Ranking 4 shapes of H₈⁷⁺

Shape I: Sites 1–8 are fixed at (0,1,1), (1,0,1), (1,1,1), (1,2,1), (2,1,0), (2,1,1), (2,1,2) and (3,1,1), in units of 1.8.
Shape II: Sites 1–8 are fixed at (0,1,0), (0,1,1), (1,0,0), (1,0,1), (1,1,1), (1,2,1), (2,1,1) and (2,2,1), in units of 1.8.
Shape III: Sites 1–8 are fixed at (0,0,1), (0,1,0), (0,1,1), (1,0,1), (1,0,2), (1,1,1), (1,2,1) and (2,1,1), in units of 1.8.
Shape IV: Sites 1–8 are fixed at (0,0,0), (0,0,1), (0,1,1), (1,0,1), (1,1,1), (2,0,0), (2,0,1) and (2,1,1), in units of 1.8.
Each site holds a proton. An electron in ℝ³ has H = −½Δ − Σ Zᵢ/rᵢ in atomic units, Zᵢ being the 8 charges and rᵢ its distances to them. How do I, II, III and IV rank by the ground energy E, and by E + U with the nuclear repulsion U?

Bounds are rounded outwards (lower ones down, upper ones up). Differences and the percentage come from the printed bounds.

First, each one's point group, its repulsion, and the upper bound from an atomic orbital exp(−Zᵢrᵢ) on the best site:
I (D₂d): U = 7/1.8 + 8/√6.48 + 4/√9.72 + 4/3.6 + 4/√16.2 + 1/5.4 is in [10.604690, 10.604691]. Site 3 feels the potential 4/1.8 + 2/2.55 + 1/3.6 ≈ 3.28, and gives E ≤ −3.59.
II (Cs): U = 8/1.8 + 8/√6.48 + 4/√9.72 + 2/3.6 + 4/√16.2 + 2/√19.44 is in [10.873114, 10.873115]. Site 5 feels the potential 4/1.8 + 3/2.55 ≈ 3.40, and gives E ≤ −3.70.
III (C₂): U = 8/1.8 + 9/√6.48 + 4/√9.72 + 2/3.6 + 4/√16.2 + 1/√19.44 is in [11.039147, 11.039148]. Site 6 feels the potential 4/1.8 + 3/2.55 ≈ 3.40, and gives E ≤ −3.70.
IV (Cs): U = 9/1.8 + 8/√6.48 + 2/√9.72 + 3/3.6 + 4/√16.2 + 2/√19.44 is in [11.064947, 11.064948]. Site 4 feels the potential 3/1.8 + 4/2.55 ≈ 3.24, and gives E ≤ −3.57.

By Lieb's monotonicity theorem, E can't fall if none of the 28 distances shrinks. No matching of equal nuclei does that for any two of I, II, III and IV.

Write E = −k²/2. Relative to −½Δ + k²/2, each k/rᵢ has the eigenvalue 1/n on the nth shell of Sturmians (hydrogen orbitals with exponent k) about its site. Raising these to 1/(N+1) past shell N can only strengthen the attraction, and dropping them only weaken it, so finite matrices enclose E (Birman–Schwinger). The table has these enclosures, and how many of the 6 pairs they order.
N | I | II | III | IV | by E | by E+U | time
2 | [−5.68, −2.08] | [−5.68, −2.11] | [−5.69, −2.19] | [−5.69, −2.17] | 0 | 0 | 0.1 s
4 | [−4.01, −3.38] | [−4.01, −3.40] | [−4.09, −3.50] | [−4.04, −3.41] | 0 | 0 | 0.1 s
6 | [−3.904, −3.814] | [−3.915, −3.844] | [−3.998, −3.934] | [−3.932, −3.855] | 3 | 6 | 0.3 s
9 | [−3.886, −3.868] | [−3.900, −3.883] | [−3.984, −3.968] | [−3.916, −3.899] | 4 | 6 | 2.4 s

N = 9 leaves open I/II, II/IV in E. The ground state is invariant under its point group, and the same shells give a floor ρ under the second invariant level. So an invariant Gaussian trial function with variance σ² has Temple's E ≥ ⟨H⟩ − σ²/(ρ − ⟨H⟩).
I: 202 functions (27 s) give E ≤ ⟨H⟩ ≤ −3.8797657 and σ² ≤ 3.37×10⁻⁵; with ρ = −2.72, E(I) ≥ −3.8797657 − 3.37×10⁻⁵/1.1597657 ≥ −3.879795.
II: 503 functions (46 s) give E ≤ ⟨H⟩ ≤ −3.8936982 and σ² ≤ 4.50×10⁻⁵; with ρ = −3.33, E(II) ≥ −3.8936982 − 4.50×10⁻⁵/0.5636982 ≥ −3.893779.
IV: 503 functions (46 s) give E ≤ ⟨H⟩ ≤ −3.9101908 and σ² ≤ 6.25×10⁻⁵; with ρ = −3.22, E(IV) ≥ −3.9101908 − 6.25×10⁻⁵/0.6901908 ≥ −3.910282.

With the best bounds above, the differences in E are IV − III in [0.057, 0.074], II − IV in [0.01641, 0.01659] and I − II in [0.01390, 0.01402]. So III < IV < II < I. The widest enclosure is 18% of the least difference between III and I, 0.088205. Despite a smaller U, III binds the electron better than IV. The single orbitals wrongly put I below IV and II below IV. The differences in E + U are II − I in [0.25440, 0.25453], III − II in [0.075, 0.092] and IV − III in [0.083, 0.100]. So I < II < III < IV.